Bounds on the magnetization curve of the spin-1/2 Heisenberg antiferromagnet on a modulated simple cubic lattice, J = (1, 3/4, 2/3)

Spins 1/2 sit on an infinite simple cubic lattice with a periodic pattern of couplings. Its 3D cell has two sites (A, B), and A(1,0,0) is A shifted by (1,0,0) cells. Each cell's six bonds form three symmetry classes:
class 1, J₁ = 1: A–A(1,0,0), A–A(0,1,0) (making sheets)
class 2, J₂ = 3/4: B–B(1,0,0), B–B(0,1,0) (making sheets)
class 3, J₃ = 2/3: A–B, A–B(0,0,1) (making chains)
H = Σ J Sᵢ·Sⱼ − h Σ Sᶻᵢ counts each bond once, with ħ = 1. Bound the ground-state energy per site e at every h ≥ 0, and the field h* at which all spins become polarized.

Decimal bounds and ranges are rounded outwards (lower ends down, upper ends up). Gaps and the trial energy's size come from the rounded bounds.

Let c₁, c₂, c₃ be the mean of ⟨S·S⟩ over each class, and m that of ⟨Sᶻ⟩, which by site letter is m = (1/2)m(A) + (1/2)m(B). Then e = c₁ + (3/4)c₂ + (2/3)c₃ − hm. A piece with total spin T has Tᶻ ≤ T, so any rising line under its levels, plotted against T, is an operator inequality in Tᶻ. Averaged over the piece's symmetry copies, it holds for these means in any state. S₁, S₂, … are a piece's spins as listed, and a sum of spins shares its letter with its quantum number.

The bond A–A(1,0,0) has levels −3/4, 1/4 at T = 0, 1, so c₁ ≥ max[−3/4, 2m(A) − 3/4].
The bond B–B(1,0,0) likewise gives c₂ ≥ max[−3/4, 2m(B) − 3/4].
The bond A–B likewise gives c₃ ≥ max[−3/4, m(A) + m(B) − 3/4].
(a) On the six-arm star {A, B, A(1,0,0), A(−1,0,0), A(0,1,0), A(0,−1,0), B(0,0,1)}, K = S₂+…+S₇ and T = S₁+K give S₁·K = (1/2)T(T+1) − (1/2)K(K+1) − 3/8. Its lowest level for each T is −1, −3/2, −2, 3/2 at T = 1/2, 3/2, 5/2, 7/2, and Tᶻ averages to 5m(A) + 2m(B). So
  4c₁ + 2c₃ ≥ max[−2, (35/2)m(A) + 7m(B) − 43/4].
(b) The six-arm star {B, A, A(0,0,−1), B(1,0,0), B(−1,0,0), B(0,1,0), B(0,−1,0)} has the levels of (a), and Tᶻ averages to 2m(A) + 5m(B). So
  4c₂ + 2c₃ ≥ max[−2, 7m(A) + (35/2)m(B) − 43/4].
(c) On the square {A, A(1,1,0), A(1,0,0), A(0,1,0)} (opposite corners first), K = S₁+S₂, L = S₃+S₄ and T = K+L give K·L = (1/2)T(T+1) − (1/2)L(L+1) − (1/2)K(K+1). Its lowest level for each T is −2, −1, 1 at T = 0, 1, 2, and Tᶻ averages to 4m(A). So
  4c₁ ≥ max[−2, 4m(A) − 2, 8m(A) − 3].

Minimizing e under these, with c₁ ≤ 1/4, c₂ ≤ 1/4, c₃ ≤ 1/4, |m(A)| ≤ 1/2 and |m(B)| ≤ 1/2, gives a broken line:
h | optimal c₁, c₂, c₃ | optimal m(A), m(B) | e ≥
0 to 5/9 | −1/2, −1/2, 0 | 0, 1/8 | −7/8 − (1/16)h
5/9 to 37/12 | −9/28, −9/28, −5/14 | 5/28, 3/14 | −269/336 − (11/56)h
37/12 to 13/3 | −1/4, −7/20, −3/10 | 1/4, 1/5 | −57/80 − (9/40)h
13/3 to 16/3 | −1/4, 1/4, 0 | 1/4, 1/2 | −1/16 − (3/8)h
above 16/3 | 1/4, 1/4, 1/4 | 1/2, 1/2 | 29/48 − (1/2)h
As e is concave in h, and its slope is at least −1/2, only the corners need proof, each by a positive combination of the inequalities:
  h = 0: e = (7/24)(2c₁ + c₃) + (3/8)(2c₂ + c₃) + (5/12)c₁ ≥ −7/24 − 3/8 − 5/24 = −7/8
  h = 5/9: e = (5/36)(c₂ − 2m(B)) + (13/36)(2c₁ + c₃) + (11/36)(2c₂ + c₃) + (5/18)(c₁ − m(A)) ≥ −5/48 − 13/36 − 11/36 − 5/36 = −131/144
  h = 37/12: e = (1/2)(c₂ − 2m(B)) + (13/24)(c₃ − m(A) − m(B)) + (1/8)(2c₂ + c₃) + (c₁ − m(A)) ≥ −3/8 − 13/32 − 1/8 − 1/2 = −45/32
  h = 13/3: e = (1/2)(c₁ − 2m(A)) + (3/4)(c₂ − 2m(B)) + (2/3)(c₃ − m(A) − m(B)) + (1/2)(c₁ − m(A)) ≥ −3/8 − 9/16 − 1/2 − 1/4 = −27/16
  h = 16/3: e = (1/2)(−m(B)) + (c₁ − 2m(A)) + (3/4)(c₂ − 2m(B)) + (2/3)(c₃ − m(A) − m(B)) ≥ −1/4 − 3/4 − 9/16 − 1/2 = −33/16

Trial states give upper bounds. In the cone state the spins have azimuth 0° at A, 180° at B, advancing by 180°, 180° and 0° per cell along the axes, and one polar angle θ. So e ≤ −(29/48) sin²θ + (29/48) cos²θ − (1/2)h cos θ, which is least at cos θ = (6/29)h, up to 1.
State 1 has all spins up: c₁ = 1/4, c₂ = 1/4, c₃ = 1/4 and m = 1/2, so e ≤ 29/48 − (1/2)h.

The pieces are added one at a time below. Gaps are relative to 0.604, the size of the trial energy at h = 0. The last column is what the inequalities allow once e is at most the trial energy, before that is rounded.
h | e ≥ from bonds | with (a) | with (b) | with (c) | e ≤ | gap | m over its saturated value
0 | −1.813 | −1.188 | −0.928 | −0.875 | −0.604 (cone) | 45% | ≤ 0.50
1 | −1.813 | −1.271 | −1.014 | −0.998 | −0.655 (cone) | 57% | ≤ 0.62
2 | −1.813 | −1.396 | −1.223 | −1.194 | −0.811 (cone) | 63% | ≤ 0.76
3 | −1.813 | −1.521 | −1.431 | −1.390 | −1.069 (cone) | 53% | 0.13 to 0.86
4 | −1.813 | −1.646 | −1.639 | −1.613 | −1.431 (cone) | 30% | 0.30 to 0.95
5 | −1.980 | −1.955 | −1.955 | −1.938 | −1.895 (state 1) | 7.1% | 0.62 to 1.00

Above h = 16/3 the lower bound equals the polarized state's energy, so h* ≤ 16/3. The cone is lower than that state up to h = 29/6. Small tilts εu, with u = 2, −1 on A, B and reversed with each step along the first or second axis, do better. As Σ(uᵢ − uⱼ)² is 32, 8 and 18 by class, they change a cell's energy by ε²/2 times hΣSᵢuᵢ² − ΣJSᵢSⱼ(uᵢ − uⱼ)² = (5/2)h − 25/2, which is negative for h < 5. So 5.000 ≤ h* ≤ 5.334.